BC¹⁰⁺ at a bond length of 0.5, lowest π state: finding a lower bound with a short, complete proof

An electron moves around two fixed nuclei on the z axis: A, of charge 6, at z = −0.25, and B, of charge 5, at z = 0.25. Its distances are a from A and b from B. E is the lowest level with angular momentum 1 about the z axis. In atomic units, without the constant Coulomb energy between A and B,
  H = −∇²/2 + V, with V = −6/a − 5/b.
A large variational calculation gives a computed E, which guides the searches but is not used in the proofs. The task is to prove a lower bound without a basis set, and to find an upper bound.

Use the prolate spheroidal coordinates λ = 2(a + b) and μ = 2(a − b), and let p = λ² − μ², so that λ ≥ 1, −1 ≤ μ ≤ 1 and V = 4μ/p − 44λ/p. The lowest state is unique and has no nodes beyond those that its symmetry forces, so it is χ times a function of λ and μ, where χ = x + iy. As ∇²χ = 0, ∇²(χf) = χΔf, where Δf = ∇²f + 2∇χ·∇f/χ. Then
  |∇λ|² = 16(λ² − 1)/p, |∇μ|² = 16(1 − μ²)/p, ∇λ·∇μ = 0, Δλ = 64λ/p, Δμ = −64μ/p.

The local energy of φ = χ exp(−S) is
  W = Hφ/φ = V + ΔS/2 − |∇S|²/2.
For any state ψ of this form, integration by parts gives ⟨ψ|H − W|ψ⟩ = ∫|∇ψ − ψ∇φ/φ|²/2 ≥ 0, so E ≥ inf W (Barta's inequality). Here S must be finite inside the region. It may have cusps, but no kink across a surface, which would add a delta function to W. To be checked by hand, the proof must be short, so allow at most 25 terms in the numerator of W minus a constant, as one fraction in λ and μ. Limits are for ε → 0⁺. Proved bounds are rounded outwards, the window comes from the printed bounds, and its percentage is rounded up.

A beam search adds simple terms to S one at a time, within that limit, with constants sized from the variational calculation. At each step it keeps up to three forms of S, judged by their gap to the computed E and the length of the numerator, and in all it tries about 80. The steps below retrace the winning form, and show in hindsight that all but the last fall short of the final bound. Each new term is compared with others that are picked afterwards, from those that do clearly worse, or from the best few of those that are too long for the search.

Start with S = αλ + βμ, for which
  W = −8α²(λ² − 1)/p − 8β²(1 − μ²)/p + 4(8α − 11)λ/p + 4(1 − 8β)μ/p.
A search over simple configurations finds a few that bound inf W from above.
  At λ = 1, μ = ε − 1 (at A), εW tends to C₁ = 16α + 16β − 24, which must not be negative.
  At λ = 1 + ε, μ = 1 (at B), εW tends to C₂ = 16α − 16β − 20, which must not be negative.
  At λ = 3, μ = 1 (on the axis, 0.50 from B), W is W₁ = −8α² + 12α − 4β − 16.
So inf W ≤ W₁ + C₁/2 + C₂/4 = −8α² + 24α − 33 = −15 − 2(2α − 3)². Whatever the coefficients, that is at most −15.

Some candidates for a term γf, with all the coefficients optimized (computed):
  f | terms in the numerator | best γ | inf W
  μ²/(0.5 + μ²) | 21 | −0.29 | −13.7
  ln(3 − μ) | 11 | 3.3 | −12.4
  μ²/λ | 13 | −0.34 | −12.9
  λμ² | 11 | −0.17 | −13.1
Another candidate within the limit, μ²/(5 + λ), does better at this step. But the winning form has f = ln(3 − μ), for which Δf = (64μ/(3 − μ) − 16(1 − μ²)/(3 − μ)²)/p, so that S = αλ + βμ + γ ln(3 − μ) and
  W = −8α²(λ² − 1)/p + 4(8α − 11)λ/p + 4(1 − 8β)μ/p + 32γμ/(p(3 − μ)) − 8γ(1 − μ²)/(p(3 − μ)²) − 8(1 − μ²)(β − γ/(3 − μ))²/p.
A search over simple configurations finds a few that bound inf W from above.
  At λ = 2, μ = 1/3 (0.42 from B), W is W₁ = −216α²/35 − 64β²/35 + 48βγ/35 − 9γ²/35 + 576α/35 − 96β/35 + 27γ/35 − 156/7.
  At λ = 2, μ = −1 (on the axis, 0.25 from A), W is W₂ = −8α² + 64α/3 + 32β/3 − 8γ/3 − 92/3.
  At λ = 3, μ = −1/3 (0.67 from A), W is W₃ = −36α²/5 − 4β²/5 + 12βγ/25 − 9γ²/125 + 54α/5 + 6β/5 − 54γ/125 − 15.
So inf W ≤ 5W₁/8 + W₂/8 + W₃/4 = −233α²/35 − 47β²/35 + 171βγ/175 − 1251γ²/7000 + 3287α/210 − 17β/210 + 857γ/21000 − 1807/84, which is concave. Whatever the coefficients, that is at most −12.276.

Some candidates for a term δf, with all the coefficients optimized (computed):
  f | terms in the numerator | best δ | inf W
  μ⁶ | 21 | −0.011 | −12.31
  ln(λ² + μ²) | 35 | −0.045 | −12.24
  λ² | 17 | no gain (meaning under about 1% of what is left to gain)
  μ²/(0.1 + μ²) | 35 | −0.0013 | −12.34
  ln(3 + μ) | 13 | 1.1 | −12.24
  ln(1.5 − μ) | 17 | −0.33 | −12.28
  ln(5 + λ + μ) | 25 | −0.57 | −12.31
The winning form has f = ln(3 + μ), for which Δf = (16(μ² − 1)/(3 + μ)² − 64μ/(3 + μ))/p, so that S = αλ + βμ + γ ln(3 − μ) + δ ln(3 + μ).
The optimum has α ≈ 1.15, β ≈ 0.340, γ ≈ 1.72 and δ ≈ 1.11. To leave room to round the coefficients, aim for E ≥ −12.27.

Round the coefficients to fractions one at a time, optimizing the rest again. Repeat with larger denominators, and keep the shortest proof found. With S = 1.15λ + 0.4μ + 1.8 ln(3 − μ) + ln(3 + μ),
  p(V + 12.27) = 12.27λ² − 44λ + 4μ − 12.27μ²
  pΔS/2 = 36.8λ − 12.8μ − 32μ/(3 + μ) − 8(1 − μ²)/(3 + μ)² + 57.6μ/(3 − μ) − 14.4(1 − μ²)/(3 − μ)²
  p|∇S|²/2 = 10.58(λ² − 1) + 8(1 − μ²)(0.4 + 1/(3 + μ) − 1.8/(3 − μ))²
The variables separate, as p(W + 12.27) = F + G with
  F = 10.58 − 7.2λ + 1.69λ²
  G = −8.8μ − 12.27μ² − 32μ/(3 + μ) − 8(1 − μ²)/(3 + μ)² + 57.6μ/(3 − μ) − 14.4(1 − μ²)/(3 − μ)² − 8(1 − μ²)(0.4 + 1/(3 + μ) − 1.8/(3 − μ))²
Numerically, F is lowest near λ = 2.13, at 2.911, and G near μ = −0.60, at −2.851. As p > 0, it is enough to prove F ≥ 2.88 and G ≥ −2.88.
Clearing the denominators of F,
  N = 100(F − 2.88) = 770 − 720λ + 169λ²
Put λ = 1 + w, with w ≥ 0. Then
  N = 219 − 382w + 169w²
    Its terms come closest to cancelling near w = 1.1, so try simple squares, including some that are small there, and choose among them by linear programming:
    = 9(6 − 5w)²/2 + 56(1 − w)² + 1 + w²/2
Clearing the denominators of G,
  M = 100(2.88 + G)(9 − μ²)² = 2016 − 624μ − 10363μ² + 4832μ³ + 21030μ⁴ + 912μ⁵ − 1099μ⁶
Put μ = 2v − 1, with 0 ≤ v ≤ 1. Then
  M = 6464 − 76736v + 302864v² − 385504v³ − 240v⁴ + 240192v⁵ − 70336v⁶
    Its terms come closest to cancelling near v = 0.74, so try simple squares, including some that are small there, and choose among them by linear programming:
    = 29(6 + v)(9 − 54v + 56v²)²/3 + 87(1 − v²)(9 − 54v + 56v²)²/4 + 8500v³(2 − 3v)² + (1 − v)(3 + 1000v² + 4524v³ + 1900v⁵) + (1 + v + 70v² + 228v³)(1 − v³) + 1/4 + 51v²/4 + 10v⁵/3
In the final forms, every term is a product of squares and of factors that are nonnegative in the allowed ranges, so W ≥ −12.27 everywhere, and E ≥ −12.27.

For an upper bound, try ψ = χP exp(−S), with S = αλ and P a polynomial. With the parameters optimized (computed), a constant polynomial gives −11.969.
For one more term in it, 10 candidates are tried. The best, and a few of those that do clearly worse, would give:
  λ: −11.972
  λ²: −11.971
  μ: −11.995
Keep μ.
The other nine are tried for the next term, and are listed in the same way:
  λ: −11.996
  μ²: −12.016
  λ²: −11.997
  λμ: −11.995
Keep μ².

Take S = 8λ/7 and P = 6 − μ + μ². By the variational principle E ≤ ⟨WP² + |∇P|²/2⟩/⟨P²⟩, where ⟨X⟩ is the mean of X with weight |χ|² exp(−2S). Here
  W = V + ΔS/2 − |∇S|²/2 = 4(128 − 91λ + 49μ − 128λ²)/(49p)
  P² = 36 − 12μ + 13μ² − 2μ³ + μ⁴
  |∇P|²/2 = 8(1 − 4μ + 3μ² + 4μ³ − 4μ⁴)/p
The volume element times |χ|² is proportional to (1 − μ²)(λ² − 1)(λ² − μ²), with μ from −1 to 1 and λ from 1 to ∞. Every integrand is then a polynomial times exp(−kλ), and the integrals Aₙ of λⁿ exp(−kλ) obey Aₙ = A₀ + nAₙ₋₁/k.
With the exact means, ⟨P²⟩ ≈ 38.5409 and ⟨WP² + |∇P|²/2⟩ ≈ −463.089, which proves E ≤ −12.015.

Together, −12.27 ≤ E ≤ −12.015, a window of 0.255. The continuum for this symmetry starts at 0, so the state is bound, and the window is at most 2.2% of its binding energy.